Is there a complete gap above band 6 of a hexagonal lattice with plane group p6?

An atom in the infinite continuum has H = −∇² + V with

V = −[cos x + cos y + cos(x − y)] + 0.4 [cos(2x − y) + cos(x − 2y) + cos(x + y)] − 0.3 [cos(3x − y) + cos(2x − 3y) + cos(x + 2y)].

The coordinates are the phases bᵢ·r of the cell's reciprocal basis, so ∇² = ∂x² + ∂x∂y + ∂y², with energies in units of ħ²b₁²/2m. Reciprocal vectors G = (h, j) have integer entries, and |G|² = h² + hj + j². Bound Δ = min E₇(k) − max E₆(k), over the whole Brillouin zone of the primitive cell.

Bounds are rounded outwards (lower ones down, upper ones up), and squared distances are rounded up. Percentages and bounds on Δ come from the printed numbers, unless marked “before rounding” or “by slope”.

Term by term V ≥ −(1×3 + 0.4×3 + 0.3×3) = −5.1, and subdividing the cell proves V ≥ v = −2.71. Treated as separate oscillators (uncertified), the wells give Δ ≈ 2.4.

well at (in units of π) | per primitive cell | V | curvatures κ | quanta √(2κ) | lowest level
(0, 0) | 1 | −2.70 | 2.85, 2.85 | 2.39, 2.39 | −0.31

Symmetry and time reversal leave 1/6 of the zone, a triangle with corners Γ = (0, 0), K′ = (2/3, −1/3) and K = (1/3, 1/3), where |k|² ≤ 1/3. Plane waves up to a cutoff give upper bounds. On the rest H(k) ≥ d(G) = (|G| − |k|max)² − 2.71. If every d exceeds 2, subtracting Σ V|G⟩⟨G|V/(d − 2) over them (Schur) gives a lower matrix, whose levels below 2 are lower bounds at every k. Where a coarse search puts the edges, the two matrices give:

G² up to | waves | least d | E₆ at M = (1/2, 0) | E₇ at M = (1/2, 0)
3 | 13 | (√4 − 0.577)² − 2.71 ≈ −0.7 | ≤ 1.515, no lower bound | ≤ 1.906, no lower bound
4 | 19 | (√7 − 0.577)² − 2.71 ≈ 1.6 | ≤ 1.251, no lower bound | ≤ 1.822, no lower bound
13 | 55 | (√16 − 0.577)² − 2.71 ≈ 9.0 | [1.1754, 1.1778] | [1.7066, 1.7083]
27 | 97 | (√28 − 0.577)² − 2.71 ≈ 19.5 | [1.176295, 1.176322] | [1.707247, 1.707274]

With 97 waves, the symmetry points and corners show that Δ ≤ 1.708 − 1.176 = 0.532:

k | levels for V = 0 | lower bands, roughly | E₆ | E₇
Γ | 0, 1 (×6) | −1.10, 0.07, 0.07, 0.73, 0.92 | [0.923, 0.924] | [1.821, 1.822]
M = (1/2, 0) | 1/4 (×2), 3/4 (×2), 7/4 (×4) | −1.09, −0.04, 0.04, 0.82, 1.15 | [1.176, 1.177] | [1.707, 1.708]
K′ | 1/3 (×3), 4/3 (×3), 7/3 (×6) | −1.09, −0.02, −0.02, 1.02, 1.05 | [1.053, 1.054] | [1.828, 1.829]

In between, use that H(k) − |k|² is affine in k. Cut the domain into six cells and freeze the six lowest states of each centre. Their top Ritz value is at least E₆ and convex in k, so the corners prove E₆ ≤ 1.275:

corners | top Ritz value there
Γ, (1/3, −1/6), (1/6, 1/6) | 0.982, 1.126, 1.124
(1/6, 1/6), (1/3, −1/6), (1/3, 1/12) | 1.109, 1.134, 1.171
(1/6, 1/6), (1/3, 1/12), K | 1.178, 1.168, 1.251
(1/3, −1/6), (1/2, 0), (1/3, 1/12) | 1.131, 1.243, 1.163
(1/3, −1/6), K′, (1/2, 0) | 1.234, 1.196, 1.275
(1/3, 1/12), (1/2, 0), K | 1.213, 1.242, 1.154

For E₇, cut the domain afresh, and in each cell add to the lower matrix a large multiple of the projector on the centre's six lowest states. That has rank six, so the least eigenvalue μ is still at most E₇. For any point c, μ − |k − c|² is concave in k, so its least value at the corners bounds the whole cell. With rounded entries this gives E₇ ≥ 1.646:

corners | μ there | c | squared distance to c | least difference
Γ, (1/3, −1/6), (1/6, 1/6) | 1.769, 1.802, 1.823 | (0.1, −0.04) | 0.008, 0.041, 0.061 | 1.761
(1/6, 1/6), (1/3, −1/6), (1/3, 1/12) | 1.837, 1.814, 1.748 | (1/3, 1/12) | 0.021, 0.063, 0 | 1.748
(1/6, 1/6), (1/3, 1/12), K | 1.761, 1.760, 1.704 | (0.31, 0.31) | 0.062, 0.047, 0.002 | 1.699
(1/3, −1/6), (1/2, 0), (1/3, 1/12) | 1.836, 1.653, 1.763 | (1/2, 0) | 0.084, 0, 0.021 | 1.653
(1/3, −1/6), K′, (1/2, 0) | 1.737, 1.734, 1.649 | (1/2, 0) | 0.084, 0.084, 0 | 1.649
(1/3, 1/12), (1/2, 0), K | 1.710, 1.646, 1.784 | (1/2, 0) | 0.021, 0, 0.084 | 1.646

Conversely, E₆ ≥ 1.176295 at M = (1/2, 0) and E₇ ≤ 1.707274 there too, so Δ ≤ 0.530979. The slack is the distance to that, as a share of its size. Now bisect the worst cell repeatedly, each half keeping its parent's bound if that is better. Here the corner values and distances aren't rounded. For comparison, the last column uses only that √(E + 2.71) has slope at most 1 in k, with at least as many cells.

cells | max E₆ ≤ | min E₇ ≥ | Δ ≥ | slack | time | Δ ≥, by slope
1 + 1 | 1.600 | 1.306 | −0.294 | 155% | 11 ms | −1.984
6 + 6 | 1.275 | 1.646 | 0.371 | 30% | 88 ms | −0.835
24 + 24 | 1.200 | 1.699 | 0.499 | 6.0% | 0.4 s | −0.152
100 + 100 | 1.176326 | 1.707247 | 0.530921 | 0.011% | 1.4 s | 0.220

So 0.530921 ≤ Δ ≤ 0.530979, and the gap is complete. Before rounding, the cutoff's uncertainty in the two levels behind the upper bound makes up 93% of this interval. Discarding the cells whose bounds rule them out puts the maximum within 0.019 of M = (1/2, 0) and the minimum within 0.019 of M = (1/2, 0), up to symmetry. The oscillator estimate is about 4.5 times the gap.

The same proof at other depths gives:

V scaled by | max E₆ | min E₇ | Δ
0.25 | [1.710, 1.711] | [1.321, 1.322] | [−0.390, −0.388]
0.5 | [1.562, 1.563] | [1.576, 1.577] | [0.013, 0.015]
0.75 | [1.368, 1.369] | [1.728, 1.729] | [0.359, 0.361]
1 | [1.176295, 1.176326] | [1.707247, 1.707274] | [0.530921, 0.530979]

The gap opens between 0.25 and 0.5 times this depth.